Bose–Bose mixture on the ABAB chain at filling 1 + 1

Each site of the infinite ABAB chain (sites of two types alternate) holds any number of bosons a and b, with n = n_a + n_b. An A site (1/2 of all) has 2 neighbours, and a B site has 2 neighbours.
H = −Σ_⟨ij⟩ K_ij + Σ u_i, with K_ij = a_i†a_j + ¼b_i†b_j + h.c. and u = (3/2)n_a(n_a − 1) + (3/2)n_b(n_b − 1) + (9/2)n_a n_b, to which B sites add (3/2)n.
Bound e, the lowest energy per site at mean density ⟨n_a⟩ = 1 and ⟨n_b⟩ = 1.

Bounds and percentage ranges are rounded outwards (lower ends down, upper ends up). Gaps and other percentages come from the printed numbers.

Anderson's bound writes H as a sum of overlapping cluster Hamiltonians h, each at least its lowest level. A chemical potential handles the density: replacing u by v = u − 3n_a − 4.3n_b shifts e by −7.3. Each h conserves N = Σ n, so small N can be diagonalized (levels at or near the minimum are rounded down, to certified floors). For the tail of large N, h is bounded by a sum of one-site floors, since K_ij ≤ κ_i + κ_j with κ = n_a + ¼n_b, and minimizing over the composition gives u ≥ (3/2)n² − (3/2)n before the shift on B. Of the coefficients of n_a and n_b, the lower is used for n.
A bond, from A to B, has h = −K₁₂ + ½v₁ + ½v₂. For N = 0…5 the lowest levels, with their (N_a, N_b), are 0, −2.226 (0, 1), −3.735 (0, 2), −4.516 (0, 3), −4.5626 (0, 4), −3.88 (5, 0). For whole n the floor is 0.75n² − 3.25n ≥ 2n − 9 on A and 0.75n² − 2.5n ≥ 2n − 6.75 on B, so h ≥ 2N − 15.75, which is at least −3.75 from N = 6 on. So e ≥ 7.3 − 4.5626 ≥ 2.737.

For the star of bonds around an A site, let h be 0.7u − 2.68n_a − 3.32n_b at the centre, plus the mean of 0.42u − 1.16n_a − 1.92n_b − 1.14K over its 2 neighbours. For N = 0…9 the lowest levels, with their (N_a, N_b), are 0, −3.335 (0, 1), −4.661 (0, 2), −5.416 (0, 3), −6.043 (0, 4), −6.268 (5, 0), −6.2882 (6, 0), −6.023 (7, 0), −5.476 (8, 0), −4.649 (9, 0). For whole n the floor is 1.05n² − 4.87n ≥ 1.2n − 8.76 on the centre and 0.315n² − 1.15n ≥ 1.2n − 4.36 on each of 2 tips, so h ≥ 1.2N − 17.48, which is at least −5.48 from N = 10 on.
For the star of bonds around a B site, let h be 0.58u − 2.5n_a − 2.97n_b at the centre, plus the mean of 0.3u − 0.98n_a − 1.57n_b − 0.86K over its 2 neighbours. For N = 0…10 the lowest levels, with their (N_a, N_b), are 0, −2.117 (0, 1), −2.999 (0, 2), −3.802 (0, 3), −4.394 (4, 0), −4.786 (5, 0), −5.0064 (0, 6), −4.992 (0, 7), −4.825 (0, 8), −4.407 (0, 9), −3.823 (0, 10). For whole n the floor is 0.87n² − 3.36n ≥ 0.6n − 4.44 on the centre and 0.225n² − 1.145n ≥ 0.6n − 3.38 on each of 2 tips, so h ≥ 0.6N − 11.2, which is at least −4.6 from N = 11 on.
The stars add up to H with u replaced by u − 3.66n_a − 4.89n_b, so e ≥ 8.55 + 1/2 × (−6.2882) + 1/2 × (−5.0064) ≥ 2.902.

Trial states bound e from above. The best Gutzwiller product of one-site states that was found without phase separation has probabilities P(0), P(1), … ≈ 0.002, 0.090, 0.603, 0.279, 0.025, 0.001, <0.001, … with |⟨a⟩| = 0.77 and |⟨b⟩| = 0.69 on A, and 0.017, 0.313, 0.565, 0.100, 0.005, <0.001, … with |⟨a⟩| = 0.80 and |⟨b⟩| = 0.64 on B. From its unrounded amplitudes, on-site energy 5.2891 and hopping −1.4628 give e ≤ 3.827. Products of clusters of 2 sites, holding 1/2 of the bonds, give 3.514. Matrix-product states of bond dimension 2, 4 and 8 give 3.187, 3.082 and 3.073. Separating the species, each at density 2, in a matrix-product state, gives 1/2 × 1.863 + 1/2 × 4.204, or e ≤ 3.034.

In the table, a cluster's bonds first have equal weights within a class, each with its share of its ends. Then each u, n_a, n_b and bond gets its own weight. The chemical potential is optimized for every entry. Sectors up to the listed N are certified one by one, on symmetric states, which hold the lowest level by Perron–Frobenius. Gaps from the reweighted bounds to 3.034 are relative to T = 2.02, the size of the hopping energy in the phase-separated state.
clusters | sites | N ≤ | states in the largest sector | e ≥ (equal) | e ≥ (reweighted) | gap | seconds
bonds | 2 | 18 | 100 | 2.742 | 2.742 | 14% | 1
stars | 3, 3 | 10 | 225 | 2.896 | 2.923 | 5.5% | 2
4 consecutive sites | 4 | 15 | 19800 | 2.943 | 2.963 | 3.5% | 40

Once averaged over the lattice's symmetries, a state has the same ⟨n⟩, ⟨u⟩ and ⟨K⟩ throughout each class, and reweighting exploits that. The optimum of the equally weighted 4 consecutive sites has these uncertified averages:
part | averages | its best share of the class's u or K
α: 1 B site of degree 1 | ⟨n⟩ = 1.83, ⟨u⟩ = 5.57 | 0.08
β: 1 A site of degree 2 | ⟨n⟩ = 2.19, ⟨u⟩ = 4.57 | 0.81
γ: 1 B site of degree 2 | ⟨n⟩ = 1.81, ⟨u⟩ = 5.57 | 0.92
δ: 1 A site of degree 1 | ⟨n⟩ = 2.17, ⟨u⟩ = 4.35 | 0.19
1 bond α–β | ⟨K⟩ = 2.12 | 0.21
1 bond β–γ | ⟨K⟩ = 2.03 | 0.50
1 bond γ–δ | ⟨K⟩ = 2.11 | 0.29
After reweighting, ⟨u⟩ = 5.57 on B sites, ⟨u⟩ = 4.53 on A sites and ⟨K⟩ = 2.08 on bonds. Leaving the weights of n, of u or of the bonds unoptimized gives 2.949, 2.947 or 2.951. With all weights free, also making equivalent sites agree on every P(n) up to n = 5 adds nothing visible. At the reweighted optimum (2.963) the 4-site cluster has N = 8. Thus 2.963 ≤ e ≤ 3.034, and the Gutzwiller bound is too high by 39% to 43% of T.

With the hopping scaled by s, using reweighted stars:
s | e ≥ | Gutzwiller e ≤
1/4 | 4.314 | 4.497
1/2 | 3.913 | 4.374
3/4 | 3.437 | 4.153
5/4 | 2.383 | 3.431
3/2 | 1.827 | 2.987
2 | 0.683 | 2.008
As e is concave in s, the true hopping energy at s = 1 is at least (0.683 − 3.034)/1 = −2.351 and at most (3.034 − 3.913)/0.5 = −1.758.